Is there a gap in a four-state chain with the moves 01 ↔ 23 and 03 ↔ 11?

Each site of an infinite chain has the states |0⟩, |1⟩, |2⟩, |3⟩, and H = Σhᵢ, where hᵢ acts on 2 consecutive sites as P₁ + P₂ + P₃, with orthogonal projectors on
P₁: |01⟩ − |23⟩
P₂: 3|03⟩ + 2|11⟩
P₃: the span of |30⟩, |31⟩, |33⟩
Bound Δ, the infimum of the positive spectrum over all finite defects and domain walls between zero-energy states.

All bounds are rounded outwards (lower ones down, upper ones up). The percentage width comes from the printed bounds.

The moves conserve the count N(1) − N(2) + 2N(3). Up to period 3, the repeating patterns on which no term acts are 0, 2, 02, 12, 002, 021, 022, 122 and 132.

Upper bounds. H maps a finite defect in such patterns only to other shapes and positions of it, and any positive level among these is at least Δ. A search of thousands of defects for low levels gave these examples:
- …222 03 000… and …222 11 000… form a closed class, which stays in place. On it 13H = [[22,6], [6,4]]. Here the lowest level is (13 − 3√13)/13 ≤ 0.1680.
- …222 031 222…, …222 111 222… and …222 103 222… form a closed class, which stays in place. On it 13H = [[22,6,0], [6,8,6], [0,6,9]]. Here the lowest level is (13 − √133)/13 ≤ 0.1129.
- …222 0301 222…, …222 1101 222…, …222 0323 222… and …222 1123 222… form a closed class, which stays in place. On it 26H = [[57,12,−13,0], [12,21,0,−13], [−13,0,31,12], [0,−13,12,21]]. Here the lowest level is at most 0.0889317, a root of 26x³ − 104x² + 99x − 8.

On 3 sites, h₁+h₂ splits the strings on which it acts into connected classes:
001 023 (and 5 more with this spectrum): [[1,−1], [−1,1]]/2, eigenvalues 0, 1
003 011 231: [[18,12,0], [12,21,−13], [0,−13,39]]/26, characteristic polynomial (x − 1)(26x² − 52x + 9), eigenvalues (26 − √442)/26, 1, (26 + √442)/26
010 230 (and 2 more with this spectrum): [[1,−1], [−1,3]]/2, characteristic polynomial 2x² − 4x + 1, eigenvalues (2 − √2)/2, (2 + √2)/2
030 110 (and 1 more with this spectrum): [[22,6], [6,4]]/13, characteristic polynomial 13x² − 26x + 4, eigenvalues (13 − 3√13)/13, (13 + 3√13)/13
031 103 111: [[22,0,6], [0,9,6], [6,6,8]]/13, characteristic polynomial (x − 1)(169x² − 338x + 36), eigenvalues (13 − √133)/13, 1, (13 + √133)/13
130 (and 8 more with this spectrum): 1
303 311: [[22,6], [6,17]]/13, eigenvalues 1, 2
330 (and 2 more with this spectrum): 2

Lower bounds. Let εₘ be the least nonzero level of m consecutive terms with open ends. Terms more than 1 apart commute, so their products are ≥ 0, and ‖h‖ ≤ 1. Squaring the block and adding its translates, as Knabe did, then gives Δ ≥ (mεₘ − 1)/(m − 1), which no length below makes positive. More flexibly, a semidefinite program makes Σᵢⱼhᵢhⱼ/(m − |i − j|) − γΣhᵢ/m + Y⊗1 − 1⊗Y ≥ 0 on the block, where Y acts on the excited states of m − 1 terms, within each class of strings that they connect. Over all translates Y cancels and only distant products are missing, so H² ≥ γH and Δ ≥ γ.
m | largest matrix | εₘ ≥ | in the class of | unknowns in Y | γ | seconds
2 | 3 | 0.1128 | 031 | 5 | fails (≈ −0.41) | 0.02
3 | 5 | 0.0889 | 0301 | 48 | none | 0.07
4 | 8 | 0.0889 | 03012 | 278 | 0.0889316 | 1
5 | 13 | 0.0889 | 020301 | – | not run | 0.2

What mattered at m = 4. Each version of that inequality is limited by a worst block state (uncertified), whose products at distance 0, 1, … add up to about the best γ, in units of its energy. With Y = 0 it has 19, 25, 31, 25% of its energy on successive terms (averaged over degenerate states), whereas Y forces equal shares.
version | % of its energy in the leading parts of h | products by distance | γ
Y = 0 | P₂: 56, P₃: 44 | 1.000, −1.183, ≈0, ≈0 | none
no products beyond distance 1 | P₃: 50, P₂: 29, P₁: 21 | 1.000, −1.092 | none
full | P₃: 56, P₂: 28, P₁: 16 | 1.0000, −1.0169, 0.1058, ≈0 | 0.0889316

So 0.0889316 ≤ Δ ≤ 0.0889317, a width of under 0.001% of the upper bound.